The scattering length of the potential sech⁴(r) in the s wave, bounded by its Born series

In the continuum in three dimensions, H = −∇² + g v(r) (ħ = 1, mass ½), with v(r) = sech⁴(r). At zero energy and ℓ = 0 the radial function R approaches 1 − a/r. How tightly do N Born terms confine a at g = 30 and g = −3.6, and what changes with ℓ = 1?

Bounds are rounded outwards (lower ones down, upper ones up), as is the limit on the eigenvalues x, but coefficients in formulas go to the nearest. Percentages, except shares of μ, come from the printed numbers.

In the Born series a = m₀g − m₁g² + m₂g³ − …, each order inserts v and the zero-energy Green function 1/max(r, s) once more. Piecewise Taylor polynomials enclose these nested integrals in 0.4 s:

m₀ = ∫ r² v dr ≈ 0.2149780
m₁ ≈ 0.04347901, m₂ ≈ 0.009328959, m₃ ≈ 0.002015887, m₄ ≈ 0.0004360607, m₅ ≈ 0.00009434012, m₆ ≈ 0.00002041065

These are moments of a positive measure μ on the eigenvalues x of the Birman–Schwinger kernel K = √v (−∇²)⁻¹ √v, and a = ∫ g dμ/(1 + gx). Here Tr K ≈ 0.29543 and Tr K² ≈ 0.048273, which exceeds each x², so 0 < x < 1/4.5. For g > −4.5, Jensen's inequality for dμ shows that 0.214978g/(1 + 0.202249g) is below a for repulsion and above it for attraction. For x dμ it gives a ≤ 0.214978g − 0.0434790g²/(1 + 0.214562g). For (1 − 4.5x)dμ, whose mean is (m₁ − 4.5m₂)/(m₀ − 4.5m₁) ≈ 0.0775625, it gives a ≥ 0.0296826g/(1 + 0.0775625g) + 0.185295g/(1 + 2g/9). With m₀m₂ − m₁² ≈ 0.00011510, m₀m₃ − m₁m₂ ≈ 0.000027758 and m₁m₃ − m₂² ≈ 6.1932×10⁻⁷, the two-point Gauss rule sharpens the first formula to (0.214978g + 0.00836670g²)/(1 + 0.241168g + 0.00538086g²). Decimals are shown rounded, while these formulas, the Born sums and the bounds use unrounded ones. The tables use such rules for N moments, fixing nodes at the ends of the range as needed (Radau, Lobatto), and gaps are relative to a as found by direct integration.

At g = 30 the series diverges, its radius being below m₀/m₁ ≈ 4.944:
N | Born sum | lower | upper | gap
1 | 6.449 | 0.84 | 6.45 | 520%
2 | −32.68 | 0.91 | 1.35 | 41%
3 | 219.2 | 0.992 | 1.19 | 18%
4 | −1414 | 1.0689 | 1.155 | 8.0%
5 | 9183 | 1.0706 | 1.0808 | 0.95%
6 | −59590 | 1.07824 | 1.0803 | 0.19%
7 | 386800 | 1.07827 | 1.078446 | 0.016%
Direct integration (uncertified) gives 1.078423, so the upper bound has 89% of the slack at N = 4.

At g = −3.6 the sector has no bound state, since 3.6 < 4.5:
N | Born sum | lower | upper | gap
1 | −0.7739 | −3.87 | −0.77 | 94%
2 | −1.337 | −3.60 | −2.84 | 23%
3 | −1.773 | −3.49 | −3.249 | 7.3%
4 | −2.111 | −3.388 | −3.3021 | 2.6%
5 | −2.375 | −3.3088 | −3.303538 | 0.16%
6 | −2.580 | −3.30380 | −3.30359137 | 0.0063%
Direct integration (uncertified) gives −3.30359214, so the four-term sum misses by 36% and the Gauss rule by 0.045%.

With ℓ = 1, R approaches r − a/r²:
m₀ = ∫ r⁴ v dr/3 ≈ 0.08304386
m₁ ≈ 0.002452938, m₂ ≈ 0.0001028835, m₃ ≈ 4.671262×10⁻⁶
Now Tr K ≈ 0.098477 and Tr K² ≈ 0.0026304, so 0 < x < 1/19.4. For g > −19.4, 0.0472786g/(1 + 0.0128889g) + 0.0357653g/(1 + 5g/97) ≤ a ≤ 0.0830439g − 0.00245294g²/(1 + 0.0419430g). At g = 30 that is 1.444 ≤ a ≤ 1.514, around the integrated 1.4746, a gap of 4.7% instead of 18%. The Gauss rule (0.0830439g + 0.00200179g²)/(1 + 0.0536431g + 0.000345598g²) gives a ≥ 1.4700. Numerically, the largest x is 1/21.26 instead of 1/4.622, and its share of μ 53% instead of 93%.